Proving the ground-state spin of a seven-site cluster with 11 bonds as the repulsion varies

The seven sites have one orbital each, and the 11 bonds are 1–2–…–7, 1–7, 2–6, 3–5, 3–7 and 4–6. The Hamiltonian is H = −t Σ hᵢⱼ + U Σ nᵢ↑nᵢ↓, where hᵢⱼ = Σσ (c†ᵢσ cⱼσ + h.c.) hops along a bond. Here t = 1, so energies are in units of t.

E(S) is the finite model's lowest energy with eight electrons and total spin S. Which spin is lowest at each point of 1.5 ≤ U ≤ 4?

Lower bounds are rounded down, intervals where the spin is proved are rounded inwards, and those that contain a crossing outwards. Percentages come from the printed intervals.

The one-electron levels are −3.269, −1.273, 0 (twice), 0.670, 1 and 2.872, so eight free electrons close a shell below a gap of 0.670. Values on a grid prove nothing in between, but each E is a minimum of functions linear in U, and so is concave. It therefore lies above the chord through any two lower bounds, between their points, and below the straight line ⟨H(U)⟩ of any one trial state, whose slope is that state's number of doubly occupied sites. The lower bounds below come from verified Cholesky factorizations (the numbers of multiplets are 490 for S = 0 and 588 for S = 1; 0.7 s in all), and the lines from the lowest state at each point, rounded upwards.

U | E(0) ≥ | line above E(0) | E(1) ≥ | line above E(1) | other spins ≥
1.5 | −5.5203 | −8.8261 + 2.204U | −5.3200 | −8.2085 + 1.9258U | −4.8824
2.2 | −4.0383 | −8.5009 + 2.0286U | −4.0174 | −7.9694 + 1.7964U | −3.7662
2.3 | −3.8367 | −8.4428 + 2.0027U | −3.8387 | −7.9285 + 1.7783U | −3.6106
2.5 | −3.4413 | −8.3184 + 1.9509U | −3.4867 | −7.8424 + 1.7424U | −3.3021
3 | −2.6106 | −7.2707 + 1.5534U | −2.6801 | −7.2751 + 1.5318U | −2.5482
4 | −1.1196 | −6.8566 + 1.4343U | −1.2599 | −6.6065 + 1.3367U | −1.1140

The lines above E(1) from U = 3 and 4 meet at U ≈ 3.42696, at a height of −2.0257. The nearest rival chord, under E(0), is at −1.9740 there and clears both ends too, so S = 1 on that whole interval. Between U = 2.2 and 2.3, the chord under E(1) minus the line −8.5009 + 2.0286U above E(0) goes from 0.02058 to −0.00358, which gives S = 0 from 2.2 up to 2.285. Between U = 2.3 and 2.2, the chord under E(0) minus the line −7.9285 + 1.7783U above E(1) goes from 0.00171 to −0.02206, which gives S = 1 from 2.3 down to 2.293. The points were chosen one at a time, each near the middle of a long stretch that was still open. Using every interval's chords and the lines from its two ends, they decide this much:

point added | proved | share of the range left open
1.5 and 4 | S = 0 on (1.5, 1.84); S = 1 on (3.67, 4) | 73%
3 | S = 0 on (1.5, 1.95); S = 1 on (2.84, 4) | 36%
2.5 | S = 0 on (1.5, 2.11); S = 1 on (2.37, 4) | 10%
2.2 | S = 0 on (1.5, 2.279); S = 1 on (2.309, 4) | 1.2%
2.3 | S = 0 on (1.5, 2.29); S = 1 on (2.293, 4) | 0.12%

The singlet and the triplet cross somewhere in 2.290 ≤ U ≤ 2.293. At U = 2.3 their lines' slopes are 2.0027 and 1.7783, so raising U favours the triplet.